Temple and Schur bounds for Cr₄ as an open chain of 4

All 4 sites are Cr³⁺ (s = 3/2). H = Σ J Sᵢ·Sⱼ over 3 bonds (model values, cm⁻¹):
J = 24 on 1–2
J = 20 on 2–3
J = 15 on 3–4
Bound E(S), the lowest energy of total spin S, and find the ground state's spin.

Bounds are rounded outwards (lower ones down, upper ones up), and the squared elements w and the terms of Schur's sum are rounded up. Errors and differences come from the printed numbers.

With S(…) summing spins, H is H₀ = 20 S(1,3)·S₂ plus V = 4 S₁·S₂ + 15 S₃·S₄. If S(1,3) and S(1,2,3) have spins a and b, H₀ has Kambe's levels ε = −10 a(a+1) + 10 b(b+1) − 37.5. Piece by piece,
  4 S₁·S₂ ≥ −4×(3/2)×(3/2 + 1) = −15
  15 S₃·S₄ ≥ −15×(3/2)×(3/2 + 1) = −56.25
So V ≥ −15 − 56.25 = −71.25.

By Weyl, a sector's nth level is at least its nth ε − 71.25; ρ is this bound for n = 2. Its first Kambe state has ⟨H⟩ = η ≥ E, where each bond of V adds J × projection factors × the dot product of the groups it joins. V's squared elements w to other states follow from 6j symbols, and only nonzero ones are listed. Temple gives E ≥ η − Σw/(ρ − η) if η < ρ. The Schur complement gives E ≥ L if L < ρ and Σ w/(ε − 71.25 − L) ≤ η − L.

S = 0, 4 multiplets: (a, b) = (3, 3/2) at ε = −120, (2, 3/2) at −60, (1, 3/2) at −20, (0, 3/2) at 0.
  η = −120 + 4×(1/2)×(−6) + 15×(4/5)×(−15/4) = −177, and ρ = −131.25.
  To (2, 3/2) at −60: w = (4 + 15)²×63/80 < 284.3
  Temple: E ≥ −177 − 284.3/45.75 ≥ −183.22.
  Schur: L = −182.55 works, as 284.3/51.3 ≤ 5.542 ≤ 5.55.

S = 1, 9 multiplets: (a, b) = (3, 3/2) at ε = −120, (2, 1/2) at −90, (3, 5/2) at −70, (2, 3/2) at −60, …
  η = −120 + 4×(1/2)×(−6) + 15×(4/5)×(−11/4) = −165, and ρ = −161.25.
  To (2, 1/2) at −90: w = 15²×7/8 < 196.9
  To (3, 5/2) at −70: w = 15²×9/25 = 81
  To (2, 3/2) at −60: w = (15×4 + 11×15)²×7/2000 < 177.2
  To (2, 5/2) at −10: w = 15²×9/1000 = 2.025
  Temple: E ≥ −165 − 457.125/3.75 ≥ −286.90, worse than Weyl's −191.25.
  Schur: L = −180.75 works, as 196.9/19.5 + 81/39.5 + 177.2/49.5 + 2.025/99.5 ≤ 10.098 + 2.051 + 3.58 + 0.021 = 15.75 ≤ 15.75.

S = 2, 11 multiplets: (a, b) = (3, 3/2) at ε = −120, (2, 1/2) at −90, (3, 5/2) at −70, (2, 3/2) at −60, …
  η = −120 + 4×(1/2)×(−6) + 15×(4/5)×(−3/4) = −141, and ρ = −161.25.
  To (2, 1/2) at −90: w = 15²×63/40 < 354.4
  To (3, 5/2) at −70: w = 15²×21/25 = 189
  To (2, 3/2) at −60: w = (5×4 + 15)²×63/2000 < 38.59
  To (2, 5/2) at −10: w = 15²×21/1000 = 4.725
  Temple fails, as η ≥ ρ.
  Schur: L = −174.47 works, as 354.4/13.22 + 189/33.22 + 38.59/43.22 + 4.725/93.22 ≤ 26.808 + 5.69 + 0.893 + 0.051 = 33.442 ≤ 33.47.

S = 3, 10 multiplets: (a, b) = (3, 3/2) at ε = −120, (3, 5/2) at −70, (2, 3/2) at −60, (1, 3/2) at −20, …
  η = −120 + 4×(1/2)×(−6) + 15×(4/5)×(9/4) = −105, and ρ = −141.25.
  To (3, 5/2) at −70: w = 15²×24/25 = 216
  To (2, 3/2) at −60: w = (5×4 − 3×15)²×63/2000 < 19.69
  To (2, 5/2) at −10: w = 15²×3/125 = 5.4
  Temple fails, as η ≥ ρ.
  Schur: L = −146.62 works, as 216/5.37 + 19.69/15.37 + 5.4/65.37 ≤ 40.224 + 1.282 + 0.083 = 41.589 ≤ 41.62.

Diagonalization certifies −180.318 ≤ E(0) ≤ −180.317. Errors from that upper end, relative to η − E ≈ −177 + 180.317 = 3.317, with Schur and Ritz keeping the lowest Kambe states exactly:
  Weyl: ≥ −191.25 (330%)
  Temple: ≥ −183.22 (88%)
  1 state: ≥ −182.55 (67%), ≤ −177 (100%)
  2 states: ≥ −180.46 (4.3%), ≤ −180.10 (6.5%)
  3 states: ≥ −180.328 (0.33%), ≤ −180.303 (0.42%)
Second-order perturbation theory, −177 − 284.3/60 ≈ −181.74, is too low by 43% of η − E.

For other spins Weyl gives E(4) ≥ −141.25 from (3, 5/2), E(5) ≥ −71.25 from (3, 7/2), E(6) ≥ 18.75 from (3, 9/2). That leaves S = 0 and 1 open. With every sector diagonalized, E(0) ≤ −180.317 and any other spin has E ≥ −171.621, so 0 is lowest, by at least 8.696 cm⁻¹.